Three qubits on a chain with XX coupling, and one mode with anisotropic coupling

With Pauli matrices X, Y, Z and an untruncated oscillator a, in units of a's quantum,
H = Z₁ + Z₂ + Z₃ − 0.5(X₁X₂ + X₂X₃) + a†a + [(X₂ + 0.5iY₂)a† + h.c.].
Bound the ground energy E from below, by sums of squares and by constraints on the ground state's moments.

Bounds are rounded outwards (lower ones down, upper ones up). Gaps and percentages come from the printed numbers, unless stated otherwise.

H is real and commutes with Z₁Z₂Z₃(−1)^(a†a) and the relabelling (3 → 1, 1 → 3). A Ritz state with up to 10 quanta gives E ≤ −3.821012, which is S ≈ 0.696 below the uncoupled level at −3.125. Dropping the square A†A with A = X₂ + 0.5iY₂ + a leaves −1.25 + Z₁ + Z₃ + 2Z₂ − 0.5(X₁X₂ + X₂X₃), so E ≥ −5.3339, a gap of 2.2 S.

Any other squares A†A may be dropped too, if what remains acts on the qubits alone. Letting A combine a, a† and qubit operators of the same symmetry gives −4.0611, closing 84% of that gap. Further terms in A, the best pair first, with the runners-up in brackets:
Z₁Z₂Z₃a and Z₁Z₂Z₃a†: −3.8491, 98% closed (in their place, the pair with Z₂a would reach about −3.8544 and that with Y₁Z₂Y₃a −4.0511).
Z₂a and Z₂a†: −3.8428, 99% closed (in their place, the pair with Z₁Z₃a would reach about −3.8428 and that with X₁X₃a −3.8461).

Pruned and rounded, such a certificate is H = R + Σ Qᵢⱼvᵢ†vⱼ, with Q positive semidefinite and given by its lower triangle:
v = (X₂, iY₂, i(Y₁Z₃ + Z₁Y₃), Z₁X₂Z₃, iZ₁Y₂Z₃, a, a†, Z₁Z₂Z₃a, Z₁Z₂Z₃a†),
Q = [0.78; −0.13, 0.07; 0.1, −0.02, 0.08; −0.36, 0.06, −0.23, 0.84; −0.11, −0.07, 0.09, −0.39, 0.74; 0.36, −0.05, −0.02, −0.02, −0.04, 0.33; 0.12, −0.04, −0.02, 0.09, −0.12, 0.05, 0.08; −0.08, −0.08, −0.08, 0.21, 0.28, 0.08, 0.03, 0.43; 0, 0.01, 0.08, −0.3, 0.24, −0.03, −0.08, −0.05, 0.16].
Expanding reproduces H's terms with oscillators, here up to adjoints and relabelling:
X₂a: 0.36 + 0.12 + 0.28 + 0.24 = 1
iY₂a: 0.05 − 0.04 − 0.21 − 0.3 = −0.5
a†a: 0.33 + 0.08 + 0.43 + 0.16 = 1
X₁Z₂a: −0.08 + 0.08 = 0
iY₁Z₃a: 0.02 − 0.02 = 0
Z₁X₂Z₃a: −0.08 + 0.01 − 0.02 + 0.09 = 0
iZ₁Y₂Z₃a: 0.08 + 0.04 − 0.12 = 0
a²: 0.05 − 0.05 = 0
Z₁Z₂Z₃a²: −0.03 + 0.03 = 0
Z₁Z₂Z₃a†a: 2·0.08 − 2·0.08 = 0
What remains is R = −2.83 + Z₁ + Z₃ − 0.04Z₂ − 0.04(X₁X₂ + X₂X₃) − 0.16X₁X₃ + 0.86Z₁Z₃ + 0.04(Y₁Y₂Z₃ + Z₁Y₂Y₃) + 0.06Z₁Z₂Z₃, whose lowest eigenvalue gives E ≥ −4.011. This short version closes 87% of the first gap.

Allowing every A that is linear in the oscillator is the same as minimizing ⟨H⟩ over moments of degree 2 with all ⟨A†A⟩ ≥ 0, and gives −3.8372. An eigenstate also has ⟨[H, O]⟩ = 0, which that optimum violates. Of the most violated cases, these four gain most, with shares from unrounded bounds:
[H, Z₁X₂Z₃a] = −Z₁Z₃ + 0.5Z₁Z₂Z₃ + i(Y₁Z₃a + Z₁Y₃a) − Z₁X₂Z₃a + 2iZ₁Y₂Z₃a − Z₁Z₂Z₃a² + Z₁Z₂Z₃a†a has the mean 0.19. Imposed alone, it closes 56% of what is left.
[H, Z₁X₂a] = −Z₁ + 0.5Z₁Z₂ + iY₁a − Z₁X₂a + 2iZ₁Y₂a − Z₁Z₂a² + Z₁Z₂a†a has the mean −0.16. Imposed alone, it closes 49% of what is left.
[H, X₂a] = −1 + 0.5Z₂ − X₂a + 2iY₂a − Z₂a² + Z₂a†a has the mean 0.14. Imposed alone, it closes 35% of what is left.
[H, X₁Z₂Z₃a] = −0.5X₁X₂Z₃ − iX₁Y₂Z₃ + iY₂Z₃a − X₁Z₂Z₃a + 2iY₁Z₂Z₃a + X₁X₂Z₃a² − X₁X₂Z₃a†a − 2i(X₁Y₂Z₃a² + X₁Y₂Z₃a†a) has the mean 0.10. Imposed alone, it closes 25% of what is left.
A ground state has ⟨O†[H, O]⟩ ≥ 0 as well, since O cannot lower its energy. One case limits the fourth moment:
O = a²: ⟨2X₂a†²a + iY₂a†²a + 2a†²a²⟩ ≤ 0.

In the table O runs over the products whose commutator fits the degree, and ⟨Oᵢ†[H, Oⱼ]⟩ is a positive matrix. A row keeps the bound from a subset of its constraints if that came out higher.
constraints | moments | lower bound | gap/S | time
degree 2: squares | 67 | −3.8372 | 0.023 | 20 ms
and [H, O] | 67 | −3.82159 | 8.3e-4 | 30 ms
and O†[H, O] | 67 | −3.82138* | 5.3e-4 | 0.3 s
degree 4: squares alone | 161 | −3.8372 | 0.023 | 0.2 s
and O†[H, O] for O = a² | 161 | −3.82167 | 9.5e-4 | 0.1 s
and [H, O] | 161 | −3.821034 | 3.2e-5 | 0.2 s
and O†[H, O] | 161 | −3.821034* | 3.2e-5 | 4 s
*Proved, but the solver was too inaccurate to tell whether these constraints give more.
Squares of degree 4 alone gain nothing, as their quartic terms cannot cancel. The solver's residuals are bounded with the ground state's ‖aᵏψ‖ ≤ 1.5ᵏ, which follows from taking those powers for O. Maximizing ⟨H⟩ under the last row's constraints gives E ≤ −3.82049 with no trial state.

With ⟨H⟩ held below the Ritz bound, the sixth row encloses these moments of the equal mixture of ground states:
moment | first row's optimum (uncertified) | proved
⟨Z₁⟩ | −0.957 | [−0.9528, −0.9527]
⟨Z₂⟩ | −0.578 | [−0.6033, −0.6030]
⟨X₁X₂⟩ | 0.284 | [0.2873, 0.2875]
⟨X₂a⟩ | −0.624 | [−0.5530, −0.5527]
⟨iY₂a⟩ | 0.229 | [0.2456, 0.2459]
⟨a²⟩ | 0.510 | [0.4298, 0.4302]
⟨a†a⟩ | 0.416 | [0.3263, 0.3267]